³⁵Cl in the d5/2–s1/2–d3/2 shell model with pairing and quadrupole forces, spin 9/2

³⁵Cl is modelled as nine protons and ten neutrons outside an inert ¹⁶O core, in the finite basis of the orbits 0d5/2, 1s1/2 and 0d3/2 at ε = 0, 0.9 and 5.1 MeV. They interact only through isovector pairing of time-reversed states, with G = 0.8 MeV (so that a J = 0 pair in one orbit gains (j + ½)G), and the force −0.4 MeV·(r₁r₂/b²)² P₂(cos θ₁₂) between distinct nucleons, for oscillator orbitals of length b. Bound E, the lowest of the 287 levels with spin I = 9/2.

Bounds are rounded outwards (lower ones down, upper ones up). Gaps come from the printed numbers, and each set of other percentages is rounded to sum to 100%, counting any unlisted rest.

Diagonal elements of the interaction V, in MeV:
d5/2–d5/2, J = 0…5: −3.52, −0.74, −0.11, 0.46, 0.56, −0.40
d5/2–s1/2, J = 2, 3: 0.16, −0.80 (T = 0) and −0.16, 0.80 (T = 1)
d5/2–d3/2, J = 1…4: −0.87, 0.30, 0.43, −0.40 (T = 0) and −0.70, −0.08, 0.80, −0.16 (T = 1)
s1/2–s1/2, J = 0, 1: −0.80, 0
s1/2–d3/2, J = 1, 2: −0.80, −0.16 (T = 0) and 0.80, 0.16 (T = 1)
d3/2–d3/2, J = 0…3: −2.58, −0.20, 0.59, −0.20
Between J = 0 pairs in d5/2, s1/2, d3/2, V ≈ [−3.52, −2.77, −2.30; −2.77, −0.80, −2.26; −2.30, −2.26, −2.58].

Average over all determinants of protons (d5/2)⁶ (s1/2)² (d3/2)¹, neutrons (d5/2)⁶ (s1/2)² (d3/2)². Pair counts times means of the unrounded V, isospin 0 then 1, are 21·(−0.160) + 45·0.064 for d5/2–d5/2, 12·(−0.400) + 36·0.400 for d5/2–s1/2, 9·(−0.070) + 27·0.070 for d5/2–d3/2, 3·0 + 3·(−0.800) for s1/2–s1/2, 3·(−0.400) + 9·0.400 for s1/2–d3/2 and 1.25·(−0.196) + 1.75·0.060 for d3/2–d3/2. With Σε = 18.9, this centroid, taken without regard to spin, is 29.14.

H is the sum over 171 pairs of V + (ε₁ + ε₂)/18, whose lowest eigenvalues, with their (J, T), are at least −7.165 (0, 1), −2.445 (1, 0), −1.777 (3, 0) and −1.677 (2, 1). So E ≥ 171·(−7.165) ≥ −1225.22. By Sasaki's bound one pair state holds at most (19 − 1)/2 = 9 pairs, so filling the multiplets gives E ≥ 27·(−7.165) + 27·(−2.445) + 63·(−1.777) + 54·(−1.677) ≥ −461.98.

Minimizing ⟨H⟩ over two-body density matrices that obey necessary conditions gives a lower bound. Coupled to good angular momentum, the matrix has 63 entries, with ⟨I²⟩ = 99/4 (which fixes the spin only on average) and ⟨T²⟩ ≥ 3/4. D, Q and G require ⟨O†O⟩ ≥ 0 for O = aa, a†a† and a†a, and T1 and T2 require ⟨O†O + OO†⟩ ≥ 0 for a†a†a† and a†a†a, in blocks labelled by the rank and isospin of O. Where a row's optimum clearly violates a block not yet imposed, one is named.
conditions | blocks, largest size | E ≥ | gap | violated eigenvalue | time
D | 10, 5 | −738.53 | 10413% | G(1, 0): −27 | 20 ms
DQ | 20, 5 | −0.49 | 372% | G(1, 0): −0.83 | 40 ms
DG | 22, 8 | 4.95 | 298% | Q(1, 0): −0.23 | 60 ms
DQG | 32, 8 | 18.94 | 107% | T2(3/2, 1/2): −0.11 | 70 ms
+T1 | 45, 22 | 18.94 | 107% | T2(3/2, 1/2): −0.11 | 0.1 s
+T2 | 60, 66 | 22.37 | 61% | – | 0.9 s
From above, diagonalization (627 states, 0.1 s) gives 26.83. So 22.37 ≤ E ≤ 26.83 MeV, with the lower bound from the +T2 row, whose own certificate isn't printed. Gaps to that upper bound are shares of 7.35 MeV, the depth of V's lowest eigenvalue.

In the trial state, the DQG certificate's squares make up its gap of 7.89 MeV (G 80%, Q 20%). Of its 12 G blocks, these matter most. Listed, from unrounded values, are the lowest eigenvalue at the DQ optimum, the MeV lost if the block is dropped, its squares' value in the trial state, and the main transitions in its leading square.
block | eigenvalue | loss | value | transitions
(1, 0) | −0.83 | 3.8 | 2.05 | 50% d3/2→d5/2, 19% s1/2→s1/2, 11% d5/2→d5/2
(2, 0) | −0.69 | 1.3 | 2.30 | 62% d3/2→d5/2, 18% d5/2→d3/2, 7% d3/2→s1/2
(3, 0) | −0.58 | 0.50 | 1.39 | 65% d3/2→d3/2, 21% d3/2→d5/2, 7% d5/2→d3/2
(1, 1) | −0.29 | 0.19 | 0.59 | 51% d3/2→d5/2, 29% d5/2→d5/2, 13% s1/2→s1/2

The orbits' occupations (uncertified), and the number of pairs in the fullest J = 0 isotriplet:
optimum | d5/2 | s1/2 | d3/2 | pairs
DQ | 9.65 | 2.90 | 6.45 | 8.13
DQG | 10.64 | 3.20 | 5.16 | 3.92
+T1 | 10.64 | 3.20 | 5.16 | 3.92
+T2 | 10.73 | 3.30 | 4.97 | 3.31
diagonalization | 10.75 | 3.25 | 5.01 | 2.53

The lowest level of each of these spins, with the same H, has these two lower bounds and upper bound:
I | DQG | +T2 | E ≤
1/2 | 14.06 | 16.79 | 21.57
3/2 | 14.59 | 17.38 | 21.16
5/2 | 15.54 | 18.49 | 22.59
7/2 | 16.98 | 20.14 | 26.08
9/2 | 18.94 | 22.37 | 26.83
11/2 | 21.46 | 25.16 | 31.42
13/2 | 24.63 | 28.52 | 32.15
These figures can't order I = 1/2, 5/2 or 7/2 against I = 3/2. Above the I = 3/2 level, I = 9/2 lies at 1.21 to 9.45, I = 11/2 lies at 4.00 to 14.04 and I = 13/2 lies at 7.36 to 14.77 MeV.